Three electrons in a triple well, in one dimension

Three electrons (ħ = m = 1) move in the continuum on the whole line, in the potential v(x) = −6 exp(−(x + 2)²) − 6.5 exp(−x²) − 7 exp(−(x − 2)²). They have the softened Coulomb repulsion w(r) = 1/√(r² + 1). E is the lowest doublet, and E′ the lowest quartet.

Bounds, including those on v, orbital energies and Onsager's cost, are rounded outwards (lower ones down, upper ones up). Tabulated gaps and the percentage recovered come from the printed numbers.

Cutting the line at ±5 with Neumann conditions can only lower E, and v ≥ −0.001 outside. With one, two or three electrons out there, their repulsion dropped and the rest bounded as below, the energy is at least −11.021 − 0.001 = −11.022, −5.841 − 2 × 0.001 = −5.843 or −3 × 0.001 = −0.003. So a lower bound for |x| < 5 holds on the whole line, up to −11.022.

Inside the cuts, orbitals 1 to 4 have energies of at least −5.841, −5.407, −4.769, −3.531. Dropping w gives E ≥ −2 × 5.841 − 5.407 = −17.089.

Onsager: w is positive definite, so the three electrons with countercharges 0.5, 1.1 and 1.3 at −2, 0 and 2 have energy ≥ 0, self-terms included. In place of their repulsion, v gains 0.5w(|x + 2|) + 1.1w(|x|) + 1.3w(|x − 2|), at a cost of ½(3 + 0.5² + 1.1² + 1.3²)w(0) + 1.98w(2) + 0.65w(4) ≤ 4.119. The new levels inside the cuts give E ≥ −2 × 3.996 − 3.701 − 4.119 = −15.812, recovering 74% of w's effect (about 1.72).

A preliminary trial state gives E ≤ −15.37. Bazley's inequality w ≥ P[P(w + c)⁻¹P]⁻¹P − c holds for any projection P and shift c > 0. If P keeps the orbital products with energy under the cutoff −15.37 + 3c, all others stay at or above −15.37, and a finite matrix gives the bound. Projected singly, the pairs in the orbitals (1,1,2), even or odd under exchange, would trade means for harmonic means:
pair | number | ⟨w⟩ | 1/⟨1/(w + 0.1)⟩ − 0.1
(1,1) even | 1 | 0.717 | 0.650
(1,2) odd | 1.5 | 0.628 − 0.159 ≈ 0.469 | 0.436
(1,2) even | 0.5 | 0.628 + 0.159 ≈ 0.787 | 0.715
First order is about −17.089 + 0.717 + 1.5 × 0.469 + 0.5 × 0.787 ≈ −15.275. The cutoff −15.07 keeps eight doublets and gives −15.396. The best trial state's main configurations in the first eight orbitals have these uncertified weights.
orbitals | energy | in that matrix's lowest state | in the best trial state
(1,1,2) | −2 × 5.841 − 5.407 = −17.089 | 0.8585 | 0.8381
(1,1,3) | −2 × 5.841 − 4.769 = −16.451 | 0.1180 | 0.1345
(1,2,3) | −5.841 − 5.407 − 4.769 = −16.017 | 0.0154 | 0.0164
(2,2,3) | −2 × 5.407 − 4.769 = −15.583 | 0.0039 | 0.0038
(1,2,2) | −5.841 − 2 × 5.407 = −16.655 | 0.0033 | 0.0026
(1,2,4) | −5.841 − 5.407 − 3.531 = −14.779 | left out | 0.0023
(1,1,4) | −2 × 5.841 − 3.531 = −15.213 | 0.0005 | 0.0007
all others | – | 0.0004 | 0.0016

Rayleigh–Ritz with walls at ±5 gives upper bounds, and gaps are relative to w's effect, 1.72.
c | cutoff | Neumann states | lower | upper | gap | time
0.1 | −15.07 | 8 | −15.396 | −15.362 | 2.0% | 20 ms
0.7 | −13.27 | 20 | −15.3763 | −15.3703 | 0.35% | 30 ms
1.5 | −10.87 | 53 | −15.37308 | −15.37211 | 0.056% | 30 ms
3 | −6.37 | 207 | −15.372436 | −15.372344 | 0.0053% | 50 ms
7 | 5.63 | 1151 | −15.3723754 | −15.3723702 | 0.00030% | 0.58 s
So −15.3723754 ≤ E ≤ −15.3723702. Even without w, the enclosures of the orbital energies would leave a gap of 2.2×10⁻⁶. The trial state has ⟨Σw⟩ ≈ 1.59 and largest natural occupations 1.984, 1.001, 0.014, 0.001, with 0.50, 1.03 and 1.47 electrons nearest to x = −2, 0 and 2.

The same method encloses the other state.
state | bound without w (inside the cuts) | main orbitals and weight | lower | upper | minus E
lowest quartet | −16.017 | (1,2,3), 99% | −14.7485675 | −14.7485590 | [0.6238027, 0.6238164]

Other repulsions give:
w | E | E′ − E
0.1/√(r² + 1) | [−16.90812, −16.90811] | [1.01988, 1.01990]
0.25/√(r² + 1) | [−16.64009, −16.64008] | [0.94393, 0.94396]
0.5/√(r² + 1) | [−16.20285, −16.20283] | [0.82482, 0.82486]
1.5/√(r² + 1) | [−14.60744, −14.60742] | [0.48012, 0.48016]